Choosing moments to bound the energy of a seven-site cluster with nine bonds in the Hubbard model

The seven sites have one orbital each, and the nine bonds are 1–2–3–4–5, 1–3, 1–4, 1–6, 1–7 and 2–5. The Hamiltonian is H = −t Σ hᵢⱼ + U Σ nᵢ↑nᵢ↓, where hᵢⱼ = Σσ (c†ᵢσ cⱼσ + h.c.) hops along a bond. Here t = −1 and U = 4, so energies are in units of |t|.

E₀ is the lowest energy of this finite lattice model with four electrons. Which of nine families of constraints raise a lower bound on it most cheaply?

Bounds are rounded outwards (lower ones down, upper ones up), and in the table of candidates, shares between 1.5% and 2% are rounded down. Unless stated otherwise, gaps and percentages come from the printed numbers.

The one-electron levels are −2.335, −1.590, 0 (three times), 0.886 and 3.039, so four free electrons close a shell below a gap of 1.590, at a total of −7.85. With the interaction, the best determinant found, which breaks spin symmetry with |n↑ − n↓| up to 0.53, gives E₀ ≤ −5.39609, and a Lanczos vector of spin 0 over 441 determinants gives E₀ ≤ −6.20361. Their difference, 0.80752, serves as the correlation energy.

A ground state makes the matrix ⟨A†B⟩ positive semidefinite for A, B in any list of operators, and has ⟨A†(Σnᵢ − 4)⟩ = 0, so the least ⟨H⟩ under these conditions is a lower bound. The first list has 1, cᵢσ, nᵢ, nᵢ↑nᵢ↓, cᵢ↑cᵢ↓, the spins Sᵢ and their adjoints. Averaging over spin rotations and the four permutations of the sites that preserve H leaves 92 unknown moments, and the bound is −7.83953. No state has the optimal moments found. They make site 1 empty, single and double with probabilities p₀ = 0.000, p₁ = 1.000 and p₂ = 0.000, for which Cauchy–Schwarz limits √(⟨h₁₂⟩² + ⟨h₁₃⟩² + ⟨h₁₄⟩² + ⟨h₁₆⟩² + ⟨h₁₇⟩²) to √(8p₁)(√p₀ + √p₂) = 0.00, yet they have √(0.520² + 0.850² + 0.520² + 1.150² + 1.150²) = 1.98.

At site 2 the equations of motion are
  [c₂↑, H] = c₁↑ + c₃↑ + c₅↑ + 4n₂↓c₂↑,
  [n₂↓c₂↑, H] = 4n₂↓c₂↑ + (n₂↓c₁↑ − S⁻₂c₁↓ + c†₁↓c₂↑c₂↓) + (n₂↓c₃↑ − S⁻₂c₃↓ + c†₃↓c₂↑c₂↓) + (n₂↓c₅↑ − S⁻₂c₅↓ + c†₅↓c₂↑c₂↓).
They suggest some of these nine candidates, each taken together with adjoints, spin-rotated images and i ↔ j:
- Hubbard operators: nᵢ↓cᵢ↑ on the 7 sites
- bond hops: c†ᵢσ cⱼσ′ on the 9 bonds
- spin-dressed electrons: Sᶻᵢcⱼ↑ + S⁻ᵢcⱼ↓ on the 9 bonds
- charge-dressed electrons: nᵢcⱼ↑ on the 9 bonds
- pair-dressed holes: c†ⱼ↓cᵢ↑cᵢ↓ on the 9 bonds
- spin-3/2 operators: S⁺ᵢcⱼ↓ on the 9 bonds
- distant spin dressings: Sᶻᵢcₖ↑ + S⁻ᵢcₖ↓ on the 10 pairs i, k two bonds apart
- three-site density matrices: ρ ⪰ 0 on the 16 connected triples
- stationarity conditions: ⟨[H, A†B]⟩ = 0, true of any eigenstate, for A and B of the form cᵢ↑ or nᵢ↓cᵢ↑

Each round tries every candidate left. The table gives the share of the remaining gap that it closes, and in brackets the moments that it adds. Of those that close at least 2% and a third of the round's largest share, the best per added moment is kept. A row ends when its family is kept. We stop after six rounds. Figures for sets whose bounds aren't printed use unrounded values.

candidate | round 1 | round 2 | round 3 | round 4 | round 5 | round 6
Hubbard operators | 89% (34)
bond hops | 71% (115) | 6% (105) | 14% (79) | 12% (61) | 8% (38) | 3% (27)
spin-dressed electrons | 0% (110) | 55% (127)
charge-dressed electrons | 21% (108) | 36% (125) | 45% (171) | 50% (208)
pair-dressed holes | 51% (98) | 13% (126) | 18% (166) | 19% (208) | 47% (254)
spin-3/2 operators | 0% (97) | 0% (87) | 18% (18) | 8% (2) | 3% (2) | 2% (2)
distant spin dressings | 0% (111) | 37% (124) | 64% (186)
three-site density matrices | 82% (539) | 47% (508) | 50% (421) | 51% (397) | 43% (323) | 57% (235)
stationarity conditions | 0% (42) | 8% (31) | 5% (31) | 2% (31) | 1.8% (31) | 16% (0)

round | added | moments | largest block | seconds for the kept set | E₀ ≥ | gap/correlation energy
1 | Hubbard operators | 126 | 10 | 0.05 | −6.38935 | 23%
2 | spin-dressed electrons | 253 | 20 | 0.1 | −6.28688 | 10%
3 | distant spin dressings | 439 | 30 | 0.3 | −6.23385 | 3.7%
4 | charge-dressed electrons | 647 | 40 | 0.5 | −6.21860 | 1.9%
5 | pair-dressed holes | 901 | 50 | 1.0 | −6.21153 | 0.98%
6 | three-site density matrices | 1136 | 50 | 1.4 | −6.20700 | 0.42%

The spin-dressed electrons work together with the Hubbard operators: they raise the bound by under 0.001 in round 1, but by 0.10247 in round 2. Once the Hubbard operators are in, the gain from three-site density matrices falls from 1.349 to 0.086. Leaving one family out of the final set multiplies its gap by 4.0 (Hubbard operators), 4.1 (spin-dressed electrons), 3.2 (distant spin dressings), 2.3 (charge-dressed electrons), 2.5 (pair-dressed holes) and 2.3 (three-site density matrices).

Here are some uncertified moments of the optima found, beside the symmetry-averaged trial state's. Spin correlations are left out where the energy needn't fix them yet.

moment | round 1 | round 2 | round 6 | trial state
⟨n₁⟩ | 0.760 | 0.785 | 0.794 | 0.794
⟨n₂⟩ | 0.580 | 0.553 | 0.541 | 0.541
⟨n₃⟩ | 0.667 | 0.642 | 0.624 | 0.622
⟨n₅⟩ | 0.546 | 0.529 | 0.519 | 0.518
⟨n₆⟩ | 0.433 | 0.469 | 0.491 | 0.492
⟨n₁↑n₁↓⟩ | 0.058 | 0.090 | 0.097 | 0.098
⟨n₂↑n₂↓⟩ | 0.024 | 0.023 | 0.024 | 0.024
⟨n₃↑n₃↓⟩ | 0.025 | 0.027 | 0.031 | 0.031
⟨n₅↑n₅↓⟩ | 0.020 | 0.020 | 0.023 | 0.023
⟨n₆↑n₆↓⟩ | 0.008 | 0.009 | 0.011 | 0.011
⟨h₁₂⟩ | −0.471 | −0.483 | −0.463 | −0.461
⟨h₁₃⟩ | −0.555 | −0.553 | −0.565 | −0.564
⟨h₁₆⟩ | −1.048 | −1.084 | −1.103 | −1.105
⟨h₂₃⟩ | −0.758 | −0.737 | −0.732 | −0.733
⟨h₂₅⟩ | −0.974 | −0.968 | −0.964 | −0.965
⟨S₁·S₂⟩ | – | −0.037 | −0.024 | −0.024
⟨S₁·S₃⟩ | – | −0.027 | −0.027 | −0.026
⟨S₁·S₆⟩ | – | −0.168 | −0.180 | −0.181
⟨S₂·S₃⟩ | – | −0.077 | −0.062 | −0.062

The mean occupations per one-electron orbital, each rounded on its own, are:

level | round 1 | round 2 | round 6 | trial state
−2.335 | 1.886 | 1.893 | 1.877 | 1.877
−1.590 | 1.704 | 1.760 | 1.795 | 1.798
0.000 | 0.122 | 0.086 | 0.077 | 0.076
0.886 | 0.039 | 0.069 | 0.070 | 0.070
3.039 | 0.007 | 0.021 | 0.027 | 0.028

With the multipliers checked in interval arithmetic, the families kept give −6.20700 ≤ E₀ ≤ −6.20361. For other values of U, here is the bracket with the first list and Hubbard operators, and the share of it that one more family closes.

U | −8 | −2 | 1 | 2 | 8 | 16
E₀ ≤ | −18.323 | −9.572 | −7.251 | −6.798 | −5.632 | −5.228
E₀ ≥ | −18.839 | −9.699 | −7.275 | −6.872 | −6.034 | −5.826
bond hops | 3% | 2% | 4% | 4% | 17% | 12%
spin-dressed electrons | 21% | 49% | 52% | 52% | 65% | 69%
charge-dressed electrons | 65% | 56% | 36% | 32% | 49% | 52%
pair-dressed holes | 23% | 25% | 14% | 12% | 16% | 7%
spin-3/2 operators | 0% | 0% | 0% | 0% | 0% | 0%
distant spin dressings | 9% | 30% | 43% | 42% | 24% | 14%
three-site density matrices | 50% | 59% | 54% | 49% | 51% | 51%
stationarity conditions | 4% | 3% | 3% | 4% | 22% | 19%